LiH³⁺ at a bond length of 0.6: a moment bootstrap for the energy, and which identities to add

An electron moves around two fixed nuclei on the z axis: A, of charge 3, at z = −0.3, and B, of charge 1, at z = 0.3. Its distances are a from A and b from B. E is the ground-state energy. In atomic units, without the constant Coulomb energy between A and B,
  H = −∇²/2 + V, with V = −3/a − 1/b.
A large variational calculation gives E ≈ −6.13586 (computed), and the continuum starts at 0. The task is to prove a lower bound without a basis set.

The configurations are |a − b| ≤ 0.6 ≤ a + b. Let c = (a² + b² − 0.36)/(2ab), the cosine of the angle between the directions to A and B. The lowest state is unique and has no nodes, so it is a function of a and b. With Δ = ∇²,
  |∇a|² = 1, |∇b|² = 1, ∇a·∇b = c, Δa = 2/a, Δb = 2/b.

Let ψ be the lowest state, ⟨X⟩ the mean of X with weight |ψ|², and g = ∇ ln ψ. For any function f, ⟨f(H − E)⟩ = 0, which after integrating by parts reads
  ⟨f|g|²/2 + f(V − E) − Δf/4⟩ = 0.
For any vector field Y, integrating by parts gives
  ⟨Y·g + div Y/2⟩ = 0,
where div(h∇v) = ∇h·∇v + hΔv. Here Y and ∇f must stay bounded near the charges, have no jumps, and grow at most like a power, so that no boundary term is left. The bootstrap keeps a few of these identities, forgets that they come from a wave function, and allows any probability distribution of the configuration and of g that satisfies them. The bound is the lowest energy of any allowed distribution. An identity that this distribution already satisfies can't improve it alone. One that it violates may not either, if other distributions tie with it. To prove a bound, add the identities with multipliers, so that f and Y become sums. Completing the square in g gives
  ⟨f(V − E) − Δf/4 + div Y/2 − |Y|²/(2f)⟩ ≤ 0, provided that f ≥ 0.
So if the function in these brackets is nowhere negative with E₀ in place of E, then (E − E₀)⟨f⟩ ≥ 0, and E ≥ E₀. “Proved” means that this was verified rigorously for all configurations by Bernstein subdivision. Proved bounds are rounded down, and the gaps and their percentages come from the bounds and E as printed. Limits are for ε → 0⁺, and a vanishing probability can still add to a mean that is large there. The distributions are rounded, so they meet even the kept identities only to within about 3% of their terms.

Each round scans a list of 30 simple identities for single additions, taking each f with its matching Y. It also looks for groups, by adding all the identities up to some degree and, if they gain, dropping the least useful in turn. It sets aside additions that gain too little, are numerically doubtful, or would bring more than 6 new identities or 17 in all. Of the rest it keeps the one with the largest estimate of ln(old gap/new gap)/(n + 1), even if another has a better bound. Here n is the number of identities added, and the gap is to the computed E. Any other additions shown are picked afterwards, and only if their bounds are worse and don't nearly tie. The tests on the distributions also come afterwards, and play no part in the choice.

Start with (1), (2) and (3):
  (1) f = 1: ⟨|g|²⟩/2 − 3⟨1/a⟩ − ⟨1/b⟩ − E = 0.
  (2) Y = ∇a: ⟨∇a·g⟩ + ⟨1/a⟩ = 0.
  (3) Y = ∇b: ⟨∇b·g⟩ + ⟨1/b⟩ = 0.
With f = 1 and Y = 3∇a + ∇b, E ≥ −8 is proved, which leaves a gap of 1.9 to the computed E.
The allowed distribution with the lowest energy is about this one (computed), which no wave function has:
  probability 1 at a = 0.5, b = 1.1 (on the axis, on the side of A), with g = −3∇a − ∇b
  probability 3.1ε at a = 0.6 + ε, b = ε (at B), with g = −3∇a − ∇b
  probability 2ε at a = ε, b = 0.6 + ε (at A), with g = −3∇a − ∇b

Round 1. Some of the candidate identities, tested on this distribution with E = −8:
  (4) f = ab: ⟨ab|g|²⟩/2 − ⟨a/b⟩/2 − ⟨b/a⟩/2 − ⟨a⟩ − 3⟨b⟩ − ⟨c⟩/2 − E⟨ab⟩ = 0.
    Here the left side is 4.40 − 1.16 − 1.70 − 0.50 − 3.30 − 0.50 + 4.40 ≈ 1.64.
  (5) Y = ab∇a: ⟨ab∇a·g⟩ + 3⟨b⟩/2 + ⟨ac⟩/2 = 0.
    Here the left side is −2.20 + 1.65 + 0.25 ≈ −0.30.
  (6) Y = ab∇b: ⟨ab∇b·g⟩ + 3⟨a⟩/2 + ⟨bc⟩/2 = 0.
    Here the left side is −2.20 + 0.75 + 0.55 ≈ −0.90.
  (7) f = a²: ⟨a²|g|²⟩/2 − 3/2 − ⟨a²/b⟩ − 3⟨a⟩ − E⟨a²⟩ = 0.
    Here the left side is 2.00 − 1.50 − 1.34 − 1.50 + 2.00 ≈ −0.34.
  (8) Y = a²∇a: ⟨a²∇a·g⟩ + 2⟨a⟩ = 0.
    Here the left side is −1.00 + 1.00 ≈ 0.00.
  (9) Y = a²∇b: ⟨a²∇b·g⟩ + ⟨a²/b⟩ + ⟨ac⟩ = 0.
    Here the left side is −1.00 + 1.34 + 0.50 ≈ 0.84.
  (10) f = b: ⟨b|g|²⟩/2 − ⟨1/b⟩/2 − 1 − 3⟨b/a⟩ − E⟨b⟩ = 0.
    Here the left side is 8.8 − 2.0 − 1.0 − 10.2 + 8.8 ≈ 4.4.
  (11) Y = b∇a: ⟨b∇a·g⟩ + ⟨b/a⟩ + ⟨c⟩/2 = 0.
    Here the left side is −4.40 + 3.40 + 0.50 ≈ −0.50.
  (12) Y = b∇b: ⟨b∇b·g⟩ + 3/2 = 0.
    Here the left side is −4.40 + 1.50 ≈ −2.90.
  (13) f = a: ⟨a|g|²⟩/2 − ⟨1/a⟩/2 − 3 − ⟨a/b⟩ − E⟨a⟩ = 0.
    Here the left side is 4.00 − 2.00 − 3.00 − 2.31 + 4.00 ≈ 0.69.
  (14) Y = a∇a: ⟨a∇a·g⟩ + 3/2 = 0.
    Here the left side is −2.00 + 1.50 ≈ −0.50.
  (15) Y = a∇b: ⟨a∇b·g⟩ + ⟨a/b⟩ + ⟨c⟩/2 = 0.
    Here the left side is −2.00 + 2.31 + 0.50 ≈ 0.81.
Adding identities to those kept so far would give (computed):
  (4), (5) and (6): no gain (meaning under about 1% of what is left to gain)
  (7), (8) and (9): E ≥ −6.64
  (13), (14) and (15): E ≥ −6.74
  (10), (11), (12) and (14): E ≥ −6.27
Keep (10), (11), (12) and (14). Leaving one of them out would give, for example (computed):
  (10), (11) and (12) alone: E ≥ −6.70
  (10), (11) and (14) alone: E ≥ −6.43
With f = 1 + 1.412b and Y = (1.955 − 0.5a + 6b)∇a + (1.81 − 0.5b)∇b, E ≥ −6.275 is proved, which leaves a gap of 0.14.
The allowed distribution with the lowest energy is about this one (computed), which no wave function has:
  probability 0.828 at a = 0.272, b = 0.648 (on the side of A), with g = −2.98∇a − 0.78∇b
  probability 0.17 at a = 0.733, b = 0.207 (on the side of B), with g = −2.19∇a − 1.32∇b
  probability 0.002 at a = 50.4, b = 51 (on the axis, on the side of A), with g = −3.87∇a + 0.32∇b

Round 2. Some of the candidate identities, tested on this distribution with E = −6.275:
  (16) f = a²b: ⟨a²b|g|²⟩/2 − ⟨a²/b⟩/2 − 3⟨b⟩/2 − ⟨a²⟩ − 3⟨ab⟩ − ⟨ac⟩ − E⟨a²b⟩ = 0.
    Here the left side is 1630 − 0.3 − 1 − 5 − 20 − 0.3 + 1630 ≈ 3230.
  (17) Y = a²b∇a: ⟨a²b∇a·g⟩ + 2⟨ab⟩ + ⟨a²c⟩/2 = 0.
    Here the left side is −920 + 11 + 3 ≈ −906.
  (18) Y = a²b∇b: ⟨a²b∇b·g⟩ + 3⟨a²⟩/2 + ⟨abc⟩ = 0.
    Here the left side is −920 + 8 + 5 ≈ −907.
  (4) as above.
    Here the left side is 33.4 − 0.5 − 1.0 − 0.5 − 2.0 − 0.2 + 33.3 ≈ 62.5.
  (5) as above.
    Here the left side is −18.8 + 1.0 + 0.1 ≈ −17.7.
  (6) as above.
    Here the left side is −18.6 + 0.7 + 0.2 ≈ −17.7.
  (13) as above.
    Here the left side is 2.57 − 1.64 − 3.00 − 0.95 + 2.83 ≈ −0.19.
  (15) as above.
    Here the left side is −1.15 + 0.95 + 0.22 ≈ 0.02.
Adding identities to those kept so far would give (computed):
  (16), (17) and (18): E ≥ −6.255
  (13) and (15): E ≥ −6.254
  (4), (5), (6) and (15): E ≥ −6.177
Keep (4), (5), (6) and (15). Leaving one of them out would give, for example (computed):
  (4), (5) and (6) alone: E ≥ −6.253
  (4), (5) and (15) alone: E ≥ −6.262
  (4), (6) and (15) alone: E ≥ −6.256
With f = 1 + 0.36b + 0.043ab and Y = (2.6274 − 0.89a + 1.75b + 0.9ab)∇a + (0.6147 + 0.97a − 0.05b − 1.05ab)∇b, E ≥ −6.179 is proved, which leaves a gap of 0.043.
The allowed distribution with the lowest energy is about this one (computed), which no wave function has:
  probability 0.474 at a = 0.246, b = 0.609 (on the side of A), with g = −2.94∇a − 0.54∇b
  probability 0.34 at a = 0.82, b = 0.92 (on the side of A), with g = −3.07∇a − 0.42∇b
  probability 0.094 at a = 0.166, b = 0.766 (on the axis, on the side of A), with g = −3.07∇a − 0.47∇b
  probability 0.042 at a = 0.23, b = 0.38 (on the side of A), with g = −2.78∇a − 0.64∇b
  probability 0.029 at a = 1.05, b = 0.45 (on the axis, on the side of B), with g = −2.46∇a − 0.943∇b
  probability 0.021 at a = 0.55, b = 0.05 (between A and B, on the side of B), with g = −2.21∇a − 1.1∇b

Round 3. Some of the candidate identities, tested on this distribution with E = −6.179:
  (19) f = ab²: ⟨ab²|g|²⟩/2 − 3⟨a⟩/2 − ⟨b²/a⟩/2 − ⟨ab⟩ − 3⟨b²⟩ − ⟨bc⟩ − E⟨ab²⟩ = 0.
    Here the left side is 1.67 − 0.69 − 0.71 − 0.36 − 1.59 − 0.38 + 1.83 ≈ −0.23.
  (20) Y = ab²∇a: ⟨ab²∇a·g⟩ + 3⟨b²⟩/2 + ⟨abc⟩ = 0.
    Here the left side is −0.990 + 0.796 + 0.236 ≈ 0.042.
  (21) f = b²: ⟨b²|g|²⟩/2 − 3/2 − 3⟨b²/a⟩ − ⟨b⟩ − E⟨b²⟩ = 0.
    Here the left side is 2.91 − 1.50 − 4.29 − 0.70 + 3.28 ≈ −0.30.
  (22) Y = b²∇a: ⟨b²∇a·g⟩ + ⟨b²/a⟩ + ⟨bc⟩ = 0.
    Here the left side is −1.74 + 1.43 + 0.38 ≈ 0.07.
  (23) Y = b²∇b: ⟨b²∇b·g⟩ + 2⟨b⟩ = 0.
    Here the left side is −1.22 + 1.41 ≈ 0.19.
  (24) Y = ab²∇b: ⟨ab²∇b·g⟩ + 2⟨ab⟩ + ⟨b²c⟩/2 = 0.
    Here the left side is −0.760 + 0.715 + 0.159 ≈ 0.114.
  (9) as above.
    Here the left side is −0.777 + 0.503 + 0.267 ≈ −0.007.
  (13) as above.
    Here the left side is 2.48 − 1.58 − 3.00 − 0.84 + 2.86 ≈ −0.08.
Adding identities to those kept so far would give (computed):
  (21), (22) and (23): E ≥ −6.164
  (19), (20) and (24): E ≥ −6.153
  (23): E ≥ −6.171
  (9): no gain
  (13): E ≥ −6.174
Keep (19), (20) and (24). Leaving one of them out would give, for example (computed):
  (19) and (20) alone: E ≥ −6.175
With f = 1 + 0.068b − 0.14ab + 0.1ab² and Y = (2.6717 − 0.94a + 0.73b + 0.9ab − 0.2ab²)∇a + (0.464 + 0.89a − 0.136b − 1.46ab + 0.55ab²)∇b, E ≥ −6.1535 is proved, which leaves a gap of 0.018.
The allowed distribution with the lowest energy is about this one (computed), which no wave function has:
  probability 0.455 at a = 0.297, b = 0.491 (on the side of A), with g = −2.81∇a − 0.48∇b
  probability 0.22 at a = 0.77, b = 0.94 (on the side of A), with g = −3.06∇a − 0.33∇b
  probability 0.13 at a = 0.13, b = 0.73 (on the axis, on the side of A), with g = −3.02∇a − 0.36∇b
  probability 0.11 at a = 0.71, b = 1.31 (on the axis, on the side of A), with g = −3.29∇a − 0.21∇b
  probability 0.047 at a = 1, b = 0.4 (on the axis, on the side of B), with g = −2.38∇a − 0.814∇b
  probability 0.024 at a = 0.79, b = 0.19 (on the axis, on the side of B), with g = −2.21∇a − 0.943∇b
  probability 0.014 at a = 0.68, b = 0.14 (on the side of B), with g = −2.22∇a − 0.921∇b

Round 4. Some of the candidate identities, tested on this distribution with E = −6.1535:
  (25) Y = b³∇b: ⟨b³∇b·g⟩ + 5⟨b²⟩/2 = 0.
    Here the left side is −1.55 + 1.43 ≈ −0.12.
  (23) as above.
    Here the left side is −1.47 + 1.39 ≈ −0.08.
  (8) as above.
    Here the left side is −0.960 + 0.950 ≈ −0.010.
  (13) as above.
    Here the left side is 2.41 − 1.54 − 3.00 − 0.82 + 2.92 ≈ −0.03.
Adding identities to those kept so far would give (computed):
  (25): E ≥ −6.1501
  (23): E ≥ −6.1516
  (8): E ≥ −6.1528
  (13): E ≥ −6.1522
Keep (25). With f = 1 + 0.1314b − 0.307ab + 0.189ab² and Y = (2.62835 − 0.91a + 0.93b + 0.5ab − 0.1ab²)∇a + (0.5285 + 0.766a − 0.153b − 1.51ab + 0.8ab² − 0.04b³)∇b, E ≥ −6.1506 is proved, which leaves a gap of 0.015.
One more round was tried, but did not end in a better proved bound.

With 15 identities, the gap is 0.79% of the first one, and 0.24% of the binding energy.